Young-diagram inequalities for the SU(3) dimerized J₁–J₂ chain

For each n ∈ ℤ, the sites aₙ and bₙ have three states (colours), P swaps two sites, and

H = Σₙ [−2 P(aₙ, bₙ) + 3 P(bₙ, aₙ₊₁) + 2 [P(aₙ, aₙ₊₁) + P(bₙ, bₙ₊₁)]].

Bound the ground-state energy per cell, e, in exact rationals.

Bounds and percentage ranges are rounded outwards (lower ends down, upper ends up), but values after ≈ are rounded to the nearest. The gap and percentages come from the printed bounds.

Averaged over n, let x = ⟨P(aₙ, bₙ)⟩, y = ⟨P(bₙ, aₙ₊₁)⟩ and z = ⟨P(aₙ, aₙ₊₁) + P(bₙ, bₙ₊₁)⟩/2, so that e = −2x + 3y + 4z. A block here is two groups of sites, with one coupling inside each and one between them. The sum P(A) of all swaps in a group equals Σ(column − row) over the boxes of its Young diagram, which has at most three rows and is written by row lengths. The swaps across are P(A; B) = P(A ∪ B) − P(A) − P(B), and α⊗β → γ gives the diagrams of A, B and A ∪ B. A block's lowest level, averaged over its images under the lattice's symmetries, is a linear inequality on the means, and a linear program combines these.

Single bonds give x ≤ 1, y ≥ −1 and z ≥ −1, so e ≥ −2 − 3 − 4 = −9.

Blocks of three sites:
- 2P(a₁, b₁; a₂) − P(a₁, b₁) is least for [11]⊗[1] → [111], at 2(−3 + 1) − (−1) = −3, tied with [2]⊗[1] → [21], so −x + 2y + 2z ≥ −3 (the last optimum had −5).
Then e = −(1/2)x + (3/2)(−x + 2y + 2z) + z ≥ −1/2 − 9/2 − 1 = −6. An optimal point is x = 1, y = 0, z = −1. Such blocks of four, five or six gain nothing in x, y and z alone.

Bring in the uncoupled p = ⟨P(aₙ, aₙ₊₂) + P(bₙ, bₙ₊₂)⟩/2, which must cancel in the end:
- P(a₁, a₄; a₂, a₃) is least for [11]⊗[2] → [211], at −2 + 1 − 1 = −2, tied with [2]⊗[11] → [211] and [2]⊗[2] → [22], so z + p ≥ −1.
- 2P(a₁, a₃; a₂) − P(a₁, a₃) is least for [11]⊗[1] → [111], at 2(−3 + 1) − (−1) = −3, tied with [2]⊗[1] → [21], so 4z − p ≥ −3.
Then e = −(1/2)x + (3/2)(−x + 2y + 2z) + (1/5)(z + p) + (1/5)(4z − p) ≥ −1/2 − 9/2 − 1/5 − 3/5 = −29/5 = −5.8. An optimal point is x = 1, y = −1/5, z = −4/5, p = −1/5.

Bring in the uncoupled q = ⟨P(bₙ, aₙ₊₂)⟩, which must cancel in the end:
- 3P(a₁, b₁, a₃; a₂) − P(a₁, b₁, a₃) is least for [21]⊗[1] → [211], at 3(−2 − 0) − 0 = −6, tied with [3]⊗[1] → [31], so −x + 3y + 6z − p − q ≥ −6.
- P(a₁, b₁, a₂, b₂, a₄; a₃) is least for [32]⊗[1] → [321], at 0 − 2 = −2, tied with [41]⊗[1] → [411], so y + 2z + p + q ≥ −2.
Then e = −(3/4)x + (−x + 2y + 2z) + (1/4)(−x + 3y + 6z − p − q) + (1/4)(y + 2z + p + q) ≥ −3/4 − 3 − 3/2 − 1/2 = −23/4 = −5.75. An optimal point is x = 1, y = −1/4, z = −3/4, p = −1/8, q = −1/8.

All two-group blocks of up to six among seven consecutive sites (ordered a₁, b₁, a₂, …), with 9 unknowns, stay at −23/4. The uncoupled p and q were picked with hindsight, by trying subsets of the means in this program's certificate.

From above, take products of antisymmetrized blocks. A swap is −1 inside one, and between blocks its mean is the chance of equal colours. Periods of 1, 2, 3 and 4 cells were searched.
- Single sites, repeated every two cells: give colour 1 to a₁, b₁ and colour 2 to a₂, b₂. Then x = 1, y = 0 and z = 0, so e ≤ −2.
- Pairs, repeated every two cells: antisymmetrize b₁a₂ in colours {1, 2} and b₂a₃ in colours {1, 3}. Then x = 1/4, y = −1 and z = 1/4, so e ≤ −5/2 = −2.5.
- Up to three sites, repeated every three cells: antisymmetrize b₁a₂a₃ in a singlet and b₂b₃a₄ in a singlet. Then x = 1/3, y = (−2×1 + 1/3)/3 = −5/9 and z = (4×1/3 − 2×1)/6 = −1/9, so e ≤ −25/9 ≈ −2.7778.

Numerically, weighted clusters of 9 sites certify e ≥ −4.981 (3 s), and a matrix-product state of bond dimension 32 certifies e ≤ −4.735 (3 s). The gap between the rational bounds −23/4 and −25/9 is 2.97, about 46% of the best upper bound's depth below the infinite-temperature energy of 5/3. By the numerical bounds, the rational lower bound's own error is 25 to 35% of that gap.

The matrix-product state has x = 0.9580, y = −0.4474, z = −0.3693, p = 0.1208 and q = −0.0077 (uncertified). Its excess over −23/4 is the sum of each inequality's slack times its multiplier:

inequality | slack | multiplier | product
x ≤ 1 | 0.0420 | 3/4 | 0.0315
−x + 2y + 2z ≥ −3 | 0.4086 | 1 | 0.4086
−x + 3y + 6z − p − q ≥ −6 | 1.3709 | 1/4 | 0.3427
y + 2z + p + q ≥ −2 | 0.9271 | 1/4 | 0.2318

These products, from the rounded means, add up to 1.0146.

With coupling J on the z bonds, e = −2x + 3y + 2Jz. Leaving out the uncoupled pairs, the inequalities above give:

J | optimal x, y, z | e ≥
0 to 3/2 | 1, −1, 0 | −5
3/2 to 12 | 1, 0, −1 | −2 − 2J